The best order of 6 unequal inverse-square repellers in a quartic well

6 classical particles move on the x axis: 1 of kind A (charge q = 3, trap energy 0.75x⁴), 3 of kind B (charge q = 4, trap energy x⁴) and 2 of kind C (charge q = 6, trap energy 1.5x⁴). A pair at distance r adds qq′/r². Find the order in the ground state, and enclose its energy E₀.

Bounds, including the cost of other orders, are rounded outwards (lower ones down, upper ones up), and the closest rival's energy down and its slack up. Percentages come from the printed bounds.

In a fixed order each pair energy is convex in x′ − x, so it lies above its tangent at trial positions, a constant force 2qq′/r³. The particles then decouple. With G the net force on one from the others, minimizing qx⁴/4 − Gx gives E ≥ E_trial − Σ [qx⁴/4 − Gx + ¾(G⁴/q)^(1/3)] for that whole order. Take ACBBCB at −2.479, −1.517, −0.532, 0.357, 1.345, 2.358. For each later particle, a row gives the distance, the pair energy and the force on that particle.
A₁ | 0.962, 19.45012, 40.437 | 1.947, 3.16555, 3.252 | 2.836, 1.492, 1.052 | 3.824, 1.23094, 0.644 | 4.837, 0.5129, 0.212
C₂ | 0.985, 24.73653, 50.226 | 1.874, 6.83395, 7.293 | 2.862, 4.39504, 3.071 | 3.875, 1.59834, 0.825
B₃ | 0.889, 20.24494, 45.545 | 1.877, 6.81213, 7.259 | 2.89, 1.91569, 1.326
B₄ | 0.988, 24.58654, 49.77 | 2.001, 3.996, 3.994
C₅ | 1.013, 23.38796, 46.176
particle | G | qx³ | slack
A₁ | −45.597 | −45.704 | 0.00010
C₂ | −20.978 | −20.946 | 1.2×10⁻⁵
B₃ | −0.652 | −0.602 | 0.00036
B₄ | 0.126 | 0.182 | 0.0011
C₅ | 14.568 | 14.599 | 1.5×10⁻⁵
B₆ | 52.533 | 52.443 | 6.0×10⁻⁵
The rows' pair energies sum to 25.85151 + 37.56386 + 28.97276 + 28.58254 + 23.38796, and the trap adds 72.18936. The minimum for ACBBCB is therefore in [216.5463, 216.5480].

trial for ACBBCB | lower | upper | gap/E₀
equal spacing 1 from −2.6, matched to the equilibrium | 176 | 219 | 20%
equilibrium rounded to 0.1 | 176 | 218 | 19%
equilibrium rounded to 0.01 | 215.1 | 216.6 | 0.69%
equilibrium rounded to 0.001 | 216.5463 | 216.5480 | 0.00079%

The closest rival, ABCBCB, taken at −2.498, −1.648, −0.665, 0.338, 1.335, 2.352, has the unbalanced forces −0.065, 0.056, −0.175, 0.202, −0.026, −0.036, so it can't go below its energy less its slack, 216.823 − 0.014 = 216.809. Certifying all 30 orders (up to reflection) at their equilibria, in interval arithmetic, took 0.05 s. The table has the lowest 14 and the highest two.
rank | order | spacings | E, at least
1 | ACBBCB | 0.96, 0.98, 0.89, 0.99, 1.01 | 216.5479
2 | ABCBCB | 0.85, 0.98, 1.00, 1.00, 1.02 | 216.823
3 | ACBCBB | 0.96, 0.99, 1.00, 0.99, 0.90 | 216.911
4 | ACCBBB | 0.96, 1.11, 1.00, 0.88, 0.90 | 217.279
5 | ABBCCB | 0.85, 0.87, 1.00, 1.11, 1.02 | 217.409
6 | ABCCBB | 0.85, 0.99, 1.13, 0.99, 0.90 | 217.464
7 | BCABCB | 1.01, 0.91, 0.82, 0.98, 1.01 | 217.96
8 | BBCACB | 0.90, 0.98, 0.93, 0.92, 1.01 | 218.14
9 | BACBCB | 0.83, 0.91, 1.00, 0.99, 1.01 | 218.31
10 | BBACCB | 0.89, 0.81, 0.92, 1.11, 1.01 | 218.84
11 | BACCBB | 0.83, 0.91, 1.12, 0.99, 0.90 | 218.93
12 | ACBBBC | 0.96, 0.98, 0.88, 0.87, 0.98 | 219.04
13 | BABCCB | 0.82, 0.80, 0.99, 1.11, 1.02 | 219.06
14 | ABCBBC | 0.85, 0.98, 0.99, 0.88, 0.99 | 219.22
29 | CABBBC | 0.90, 0.79, 0.86, 0.86, 0.98 | 223.31
30 | CBABBC | 0.97, 0.79, 0.80, 0.86, 0.97 | 223.37
The first equilibrium's energy is at most 216.5480. So 216.5479 ≤ E₀ ≤ 216.5480, and the ground state is ACBBCB. Any inequivalent order costs at least 0.27 more, about 0.12% of E₀.